Boundary terms in a cluster bound for the t–J model on a chain with four-rings and four sites per cell at n = 5/8

Spin-½ electrons move on an infinite one-dimensional lattice with sites A, B, C and D in each cell, and the operators c are projected so that no site is doubly occupied. Each cell's bonds, with the far end's cell offset in brackets, are of five types:
  α: A–C
  β: B–C
  γ: C–D
  δ: A–A(1)
  ζ: A–D(1), D–A(1)
Coordination numbers are 5 for A, 1 for B, and 3 for C and D.

  H = Σ_bonds [−t T_ij + J(S_i·S_j − (1/4) n_i n_j)],

with T_ij = Σ_σ (c†_iσ c_jσ + h.c.), n_i = n_i↑ + n_i↓ and S_i the spin at i. Here t = 1 and J = 0.2. There are n = 5/8 electrons per site, or 5/2 per cell, and e is the ground-state energy per site.

Take the clusters I = A0 C0 D0 A1 C1 and II = A0 B0 C0 D0 D1, with sites numbered 1 to 5 in that order. Sites are named by position, so B1 is site B of cell 1. Which equalities between the means of equivalent operators raise their lower bound on e most, once the weights of H's own terms are optimized?

Bounds are rounded outwards (lower ones down, upper ones up). Gaps and percentages come from the printed numbers.

Averaging a ground state over the lattice's symmetries keeps its energy and gives equivalent terms equal means. So if a cluster operator h has the same total coefficient, for each type of term, as one cell of H − μ Σ n_i, then 4e − 2.5μ = ⟨h⟩, which is at least the lowest level λ of h over all sectors of particle number and Sᶻ. Each bound has its own best μ, and a cluster's means refer to a mixture of the lowest states of h with the right density. Cluster I has the bonds α 12 45, γ 23, δ 14, ζ 34. Cluster II has the bonds α 13, β 23, γ 34, ζ 15. Equal weights on all their symmetric copies give
  h on I = −(1/3)(T_12 + T_45) − 0.5 T_23 − (T_14 + T_34) + (1/15)(S_1·S_2 + S_4·S_5) − (1/60)(n_1 n_2 + n_4 n_5) + 0.1 S_2·S_3 − 0.025 n_2 n_3 + 0.2(S_1·S_4 + S_3·S_4) − 0.05(n_1 n_4 + n_3 n_4) − μ[(1/3)(n_1 + n_2 + n_3 + n_4 + n_5)],
  h on II = −(1/3) T_13 − (T_15 + T_23) − 0.5 T_34 + (1/15) S_1·S_3 − (1/60) n_1 n_3 + 0.2(S_1·S_5 + S_2·S_3) − 0.05(n_1 n_5 + n_2 n_3) + 0.1 S_3·S_4 − 0.025 n_3 n_4 − μ[(1/3)(n_1 + n_3 + n_4 + n_5) + n_2],
and, adding the two λ, e ≥ −1.0773 at μ ≈ 0.85. The largest sector has 30 states. Some of the means that should agree are (uncertified)
  T_12 in I 0.652, T_45 in I 0.277, T_13 in II 0.179;
  S_1·S_2 in I −0.109, S_4·S_5 in I −0.023, S_1·S_3 in II −0.005;
  n_1 n_2 in I 0.157, n_4 n_5 in I 0.472, n_1 n_3 in II 0.229;
  T_23 in I 0.735, T_34 in II 0.672;
  S_2·S_3 in I −0.084, S_3·S_4 in II −0.183;
  n_2 n_3 in I 0.126, n_3 n_4 in II 0.253;
  T_34 in I 0.651, T_15 in II 0.981;
  S_3·S_4 in I −0.110, S_1·S_5 in II −0.001;
  n_3 n_4 in I 0.169, n_1 n_5 in II 0.011;
  n_1 in I 0.523, n_4 in I 0.516, n_1 in II 0.504;
  n_2 in I 0.493, n_5 in I 0.947, n_3 in II 0.468;
  n_3 in I 0.521, n_4 in II 0.779, n_5 in II 0.499.
The optimized weights, at μ = 0.73, round to
  h on I = −0.3 T_12 − 0.47 T_45 − 0.85 T_23 − T_14 − 1.91 T_34 + 0.02 S_1·S_2 + 0.23 S_4·S_5 + 0.29 S_2·S_3 + 0.2 S_1·S_4 + 0.3 S_3·S_4 − 0.76 n_1 n_2 + 0.8 n_4 n_5 − 0.22 n_2 n_3 − 0.05 n_1 n_4 + 0.01 n_3 n_4 + 0.29 n_1 − 1.15 n_4 + 0.32 n_2 − 0.41 n_5 − 0.69 n_3.
  h on II = −0.23 T_13 − T_23 − 0.15 T_34 − 0.09 T_15 − 0.05 S_1·S_3 + 0.2 S_2·S_3 − 0.09 S_3·S_4 + 0.1 S_1·S_5 − 0.09 n_1 n_3 − 0.05 n_2 n_3 + 0.17 n_3 n_4 − 0.11 n_1 n_5 + 0.13 n_1 − 0.73 n_2 − 0.64 n_3 − 0.12 n_4 + 0.08 n_5.
With 0, 1, 2, … electrons the lowest levels are about 0.00, −3.17, −3.904, −3.904, −3.78, −2.34 on I; 0.00, −1.71, −1.834, −1.838, −1.842, −1.59 on II. The proved minima give e ≥ [−3.9038 − 1.8420 + 0.73 × 2.5]/4 = −0.9802. A separate certificate, not shown, has less rounded coefficients, and its own minima over all particle numbers give −0.9794.

Upper bounds come from trial states. Uncorrelated sites, filled at random, have energy −15/512. A Fermi sea with one fixed spin direction on each site (a net spin of 0.31 per site) gives e ≤ −0.6510. Matrix-product states of bond dimension 16, 40 and 100 give e ≤ −0.7239, −0.7401 and −0.7438. A gap is the distance from a lower bound to −0.7438, relative to the energy −15/512 + 0.7438 ≈ 0.7145 gained over the uncorrelated sites.

If operators F and G are equivalent in the lattice, a multiple of F − G may be added to h, and the best one forces ⟨F⟩ = ⟨G⟩. We write S_ij = ½ c†_i σ c_j + h.c. (σ being the Pauli matrices). For the five types of operator whose means disagree most, among simple ones on up to three orbitals, imposing just the most violated relation gives
  T_13 in I − T_14 in II, with mean 0.391: e ≥ −0.9740;
  n_2 T_13 in I − n_3 T_14 in II, with mean 0.388: e ≥ −0.9734;
  S_4·S_13 in II − S_3·S_12 in I, with mean 0.290: e ≥ −0.9677;
  S_1·S_4 in II − S_1·S_3 in I, with mean 0.260: e ≥ −0.9753;
  S_1·S_34 in II − S_1·S_23 in I, with mean 0.206: e ≥ −0.9755.
Each step below makes such trials and keeps the best, reoptimizing all coefficients. An arrow is a translation, and ~ another symmetry.
step | F | G | their sites | ⟨F⟩, ⟨G⟩ before | both after | lower bound | its rise as a share of the starting gap
1 | S_4·S_13 in II | S_3·S_12 in I | D0 A0 C0 → D0 A0 C0 | 0.033, −0.257 | −0.213 | −0.9677 | 5.0%
2 | S_1·S_24 in I | S_4·S_15 in I | A0 C0 A1 ~ A1 A0 C1 | −0.078, −0.201 | −0.115 | −0.9581 | 4.1%
3 | S_1·S_5 in I | S_2·S_4 in I | A0 C1 ~ C0 A1 | −0.014, −0.116 | −0.099 | −0.9558 | 1.0%
4 | S_2·S_13 in I | S_3·S_14 in II | C0 A0 D0 → C0 A0 D0 | −0.117, −0.182 | −0.154 | −0.9541 | 0.7%
5 | S_1·S_25 in I | S_4·S_25 in I | A0 C0 C1 ~ A1 C0 C1 | 0.020, −0.055 | −0.039 | −0.9509 | 1.4%
6 | S_2·S_15 in I | S_5·S_24 in I | C0 A0 C1 ~ C1 C0 A1 | 0.092, 0.041 | 0.054 | −0.9496 | 0.6%
7 | n_5 T_34 in I | n_3 T_15 in II | C1 D0 A1 ~ C0 A0 D1 | 0.406, 0.361 | 0.400 | −0.9487 | 0.4%
8 | S_3·S_45 in I | S_5·S_13 in II | D0 A1 C1 ~ D1 A0 C0 | −0.101, −0.143 | −0.115 | −0.9481 | 0.3%
9 | n_2 S_1·S_3 in I | n_3 S_1·S_4 in II | C0 A0 D0 → C0 A0 D0 | −0.040, −0.073 | −0.053 | −0.9471 | 0.4%

At step 3 the largest mismatch, 0.167 between T_24 in I and T_15 in I, would have gained 0.0012, against 0.0023 for the one kept.

Optimizing the weights of H's terms imposes 18 relations and gives −0.9794. Whole families add to that:
family | more relations | lower bound | share of that gap closed
+ S_k·S_ij | 12 | −0.9463 | 14%
+ n_k T_ij | 12 | −0.9567 | 10%
+ n_k S_i·S_j | 12 | −0.9640 | 6.5%
+ n_k n_i n_j | 4 | −0.9712 | 3.5%
+ T_ij | 3 | −0.9721 | 3.1%
+ S_i·S_j | 3 | −0.9738 | 2.4%
+ n_i n_j | 3 | −0.9746 | 2.0%
+ the families on up to two orbitals together | 9 | −0.9690 | 4.4%
+ the families on up to three orbitals together | 49 | −0.9391 | 17%
The single families' largest mismatches at the optimized weights are S_4·S_13 in II 0.033 against S_3·S_12 in I −0.257; n_2 T_13 in I 0.335 against n_3 T_14 in II −0.053; n_3 S_1·S_4 in II 0.020 against n_2 S_1·S_3 in I −0.074; n_2 n_4 n_5 in I 0.124 against n_1 n_2 n_5 in I 0.059; T_13 in I 0.511 against T_14 in II 0.120; S_1·S_4 in II 0.053 against S_1·S_3 in I −0.207; n_2 n_4 in I 0.326 against n_1 n_5 in I 0.267.
The last row took 1 s from a warm start, and the nine chosen relations reach 80% of its gain over their starting point.

The gap 0.1953 of the best bound splits among the terms of H by the difference of their uncertified means:
term | coefficient per site | mean in the bound | in the best trial state | part of the gap
T_ij on α bonds | −0.25 | 0.454 | 0.418 | 0.009
T_ij on β bonds | −0.25 | 0.614 | 0.637 | −0.006
S_i·S_j on β bonds | 0.05 | −0.176 | −0.079 | 0.005
T_ij on δ bonds | −0.25 | 0.651 | 0.415 | 0.059
S_i·S_j on δ bonds | 0.05 | −0.133 | −0.054 | 0.004
T_ij on ζ bonds | −0.5 | 0.633 | 0.399 | 0.117
S_i·S_j on ζ bonds | 0.1 | −0.151 | −0.044 | 0.011
Eight smaller terms, not listed, make up −0.004.

Result: −0.9391 ≤ e ≤ −0.7438, a gap of 27%. The lower bound comes from adding the families on up to three orbitals together, by a separate certificate that is not shown. The best mean-field energy found, −0.6510, is too high by 0.0928 to 0.2881.